Do 4pσ and 5gπ cross in SiF²²⁺?

An electron in ℝ³ has H = −½Δ − 14/r_A − 9/r_B in atomic units, with A and B fixed R apart. In ξ = (r_A+r_B)/R and η = (r_B−r_A)/R, the level 4pσ has axial angular momentum m = 0, 2 nodes in ξ and one node in η, and 5gπ has m = 1, no node in ξ and 3 nodes in η (the names are those of the united atom). Are their energies E(R) ever equal?

Bounds are rounded outwards (lower ones down, upper ones up). The column "apart by at least" and the percentage come from the printed bounds.

4pσ starts from charge 23's 4p as −529/32 − 138.9R². 3sσ and 4pσ never cross, so at large R they end at −98/9 (n = 3 on A) and −49/8 (n = 4 on A), 4pσ with parabolic numbers n₁ = 2, n₂ = 1. There it is about −49/8 − 9/R + 27/(7R²).
5gπ starts from charge 23's 5g as −529/50 − 1.308R². 2pπ, 3dπ, 4fπ and 5gπ never cross, so at large R they end at −49/2 (n = 2 on A), −98/9 (n = 3 on A), −81/8 (n = 2 on B) and −49/8 (n = 4 on A), 5gπ with parabolic numbers n₁ = 0, n₂ = 2. There it is about −49/8 − 9/R − 54/(7R²).
These series put 4pσ lower at small R and 5gπ lower at large R.

With E = −2p²/R², 2r_Ar_B(H−E) is the sum of X = −∂(ξ²−1)∂ + m²/(ξ²−1) + p²(ξ²−1) − 23Rξ on ξ > 1 and Y = −∂(1−η²)∂ + m²/(1−η²) + p²(1−η²) − 5Rη on |η| < 1. 4pσ pairs X's third eigenvalue α with Y's second β, and 5gπ the lowest with the fourth. As α + β grows with p and vanishes at the level, a level is above a trial energy exactly when its α + β > 0 there. On Laguerre and Legendre series, X and Y are diagonal plus a sum of squares. Dropping the squares beyond a cut gives exact floors under α and β, and zeroing the coefficients beyond it gives ceilings.
At R = 0.9 and p = 2.25, 4pσ has α ≤ −7 and β ≤ 6, so α + β ≤ −1; 5gπ has α ≥ −21.6 and β ≥ 22.7, so α + β ≥ 1.1. So 4pσ < −2(2.25/0.9)² < 5gπ.
At R = 1.5 and p = 3.6, 4pσ has α ≥ −9 and β ≥ 11, so α + β ≥ 2; 5gπ has α ≤ −29.5 and β ≤ 27.3, so α + β ≤ −2.2. So 5gπ < −2(3.6/1.5)² < 4pσ.
Hence they cross between 0.9 and 1.5. At 1.5, cuts at N Laguerre and L Legendre terms give:
N | L | 5gπ | 4pσ | apart by at least | time
4 | 5 | [−14.8, −12.2] | [−11.2, −10.7] | 1 | 10 ms
4 | 7 | [−12.83, −12.67] | [−10.80, −10.75] | 1.87 | 10 ms

Bisecting [0.9, 1.5], with cuts that enclose each level to 1/30 of their difference before rounding:
R | 4pσ | 5gπ | lower | N, L (each the larger of the two levels')
1.2 | [−11.76, −11.74] | [−12.37, −12.35] | 5gπ | 5, 8
1 | [−12.59, −12.58] | [−11.97, −11.95] | 4pσ | 5, 7
1.1 | [−12.144, −12.142] | [−12.171, −12.169] | 5gπ | 5, 8
1.05 | [−12.37, −12.35] | [−12.07, −12.06] | 4pσ | 5, 8
1.08 | [−12.228, −12.227] | [−12.129, −12.127] | 4pσ | 5, 8
1.09 | [−12.186, −12.184] | [−12.150, −12.148] | 4pσ | 5, 8
1.095 | [−12.1636, −12.1634] | [−12.1593, −12.1591] | 4pσ | 5, 9
1.098 | [−12.151, −12.150] | [−12.166, −12.165] | 5gπ | 5, 9
A crossing lies in [1.095, 1.098], a range of 0.27%. The product RE falls as R grows, by the virial theorem, so the energy there is between 1.098×(−12.151)/1.095 ≥ −12.185 and 1.095×(−12.163)/1.098 ≤ −12.129, using long cuts for 4pσ's floor at 1.098 and its ceiling at 1.095.

There, uncertified, 4pσ has kinetic energy 7.55, ⟨ξ⟩ = 1.90 and ⟨η⟩ = −0.24 in its eigenfunctions of X and Y, and 5gπ has 14.43, 1.72 and −0.06, so the slopes differ by 6.88/1.10 ≈ 6.3.

Since RE falls, on a stretch [x, y] the difference 4pσ − 5gπ is at least (y × 4pσ's floor at y − x × 5gπ's ceiling at x)/y:
on [2.47, 3], (2.47×11.5 − 3×8.7)/3 ≥ 0.768;
on [2.04, 2.47], (2.04×12.3 − 2.47×9.2)/2.47 ≥ 0.958;
on [1.58, 2.04], (1.58×12.6 − 2.04×9.7)/2.04 ≥ 0.0588;
on [1.5, 1.58], (1.5×12.6 − 1.58×10.6)/1.58 ≥ 1.36.
That excludes a crossing from 1.5 to 3.